Barta and Temple with polynomials for a linear-plus-quadratic potential in a disc

(a) A particle in the unit disc, with ψ = 0 on the boundary, has H = −∇² + V with V = 8r + 4r² (ħ²/2m = 1). E₀ is its lowest energy with angular momentum ℓ = 1. Enclose E₀.
(b) As in (a), with V = 8r + 12r².

Bounds are rounded outwards (lower ones down, upper ones up), the second level without V is rounded down, and energy variances are rounded up. Gaps and percentages come from the rounded numbers as printed.

(a) Writing ψ = re^(iθ)f(r) makes f a radial function in 4 dimensions, with ∇²f = f″ + 3f′/r and weight r³.

If f > 0 inside, Barta's inequality gives E₀ ≥ inf U, where U = Hf/f.

For f = (1 − r)(1 − 3r/5) = 1 − 8r/5 + 3r²/5, Hf = 24/(5r) − 24/5 + 8r − 44r²/5 − 8r³/5 + 12r⁴/5, and
  r(5 − 3r)(U − 37/2) = 24 − 185r/2 + 191r²/2 − 4r³ − 12r⁴ = (r − 1/2)²[(1 − r)(28 + 12r) + 61/2] + 24(r − 5/8)² ≥ 0
so E₀ ≥ 37/2 = 18.5.

Without V the second level of this sector is j² > 49, with j the second zero of the Bessel function of order 1. As
  V = 8r + 4r² ≥ 0
H's second level is E₁ ≥ 49 = ρ. If E₁ ≥ ρ, then (H − E₀)(H − ρ) ≥ 0, so a state of mean energy η < ρ and variance σ² gives Temple's bounds η − σ²/(ρ − η) ≤ E₀ ≤ η.

For f = 1 − r − r²/2 + r³/2, (H − 20)f = 3/r − 16 + 41r/2 + 6r² − 18r³ + 2r⁴ + 2r⁵. Averaging over the normalized measure, ⟨rⁿ⟩ = 4/(n + 4). Then
  ‖f‖² = ⟨1 − 2r + 2r³ − 3r⁴/4 − r⁵/2 + r⁶/4⟩ = 1 − 8/5 + 8/7 − 3/8 − 2/9 + 1/10 = 23/504
  (f, (H − 20)f) = ⟨3/r − 19 + 35r − 5r² − 169r³/4 + 109r⁴/4 + 12r⁵ − 12r⁶ + r⁸⟩ = 4 − 19 + 28 − 10/3 − 169/7 + 109/8 + 16/3 − 24/5 + 1/3 = 13/840
  ‖(H − 20)f‖² = ⟨9/r² − 96/r + 379 − 620r + 481r²/4 + 834r³ − 754r⁴ − 198r⁵ + 430r⁶ − 48r⁷ − 68r⁸ + 8r⁹ + 4r¹⁰⟩ = 18 − 128 + 379 − 496 + 481/6 + 3336/7 − 377 − 88 + 172 − 192/11 − 68/3 + 32/13 + 8/7 = 443/2002
so η = 20 + (13/840)/(23/504) = 2339/115 and σ² = (443/2002)/(23/504) − (39/115)² < 4.74. Thus E₀ ≥ 2339/115 − 4.74/(49 − 2339/115) > 20.173.

So 20.173 ≤ E₀ ≤ 20.340, a gap of 1.1% of the kinetic energy (14.8). Numerically (uncertified) E₀ ≈ 20.3117. On the same scale the lower bounds 18.500 and 20.173 miss it by 12% and 0.94%, and the upper by 0.19%.

(b) For f = (1 − r)(1 − 3r/5) = 1 − 8r/5 + 3r²/5, Hf = 24/(5r) − 24/5 + 8r − 4r²/5 − 72r³/5 + 36r⁴/5, and
  r(5 − 3r)(U − 41/2) = 24 − 205r/2 + 203r²/2 + 36r³ − 36r⁴ = (r − 1/2)²[(1 − r)(36 + 36r) + 21/2] + 64(r − 7/16)² + 1/8 ≥ 0
so E₀ ≥ 41/2 = 20.5.

As
  V = 8r + 12r² ≥ 0
H's second level is E₁ ≥ 49 = ρ.

For f = 1 − r − r²/2 + r³/2, (H − 23)f = 3/r − 19 + 47r/2 + 31r²/2 − 55r³/2 − 2r⁴ + 6r⁵. Averaging over the normalized measure, ⟨rⁿ⟩ = 4/(n + 4). Then
  ‖f‖² = ⟨1 − 2r + 2r³ − 3r⁴/4 − r⁵/2 + r⁶/4⟩ = 1 − 8/5 + 8/7 − 3/8 − 2/9 + 1/10 = 23/504
  (f, (H − 23)f) = ⟨3/r − 22 + 41r + 3r² − 257r³/4 + 59r⁴/2 + 59r⁵/2 − 75r⁶/4 − 4r⁷ + 3r⁸⟩ = 4 − 22 + 164/5 + 2 − 257/7 + 59/4 + 118/9 − 15/2 − 16/11 + 1 = −107/13860
  ‖(H − 23)f‖² = ⟨9/r² − 114/r + 502 − 800r − 807r²/4 + 3523r³/2 − 3761r⁴/4 − 2349r⁵/2 + 3905r⁶/4 + 296r⁷ − 326r⁸ − 24r⁹ + 36r¹⁰⟩ = 18 − 152 + 502 − 640 − 269/2 + 7046/7 − 3761/8 − 522 + 781/2 + 1184/11 − 326/3 − 96/13 + 72/7 = 7621/24024
so η = 23 + (−107/13860)/(23/504) = 28881/1265 and σ² = (7621/24024)/(23/504) − (214/1265)² < 6.93. Thus E₀ ≥ 28881/1265 − 6.93/(49 − 28881/1265) > 22.566.

So 22.566 ≤ E₀ ≤ 22.831, a gap of 1.8% of the kinetic energy (15.0). Numerically (uncertified) E₀ ≈ 22.7474. On the same scale the lower bounds 20.500 and 22.566 miss it by 15% and 1.2%, and the upper by 0.56%.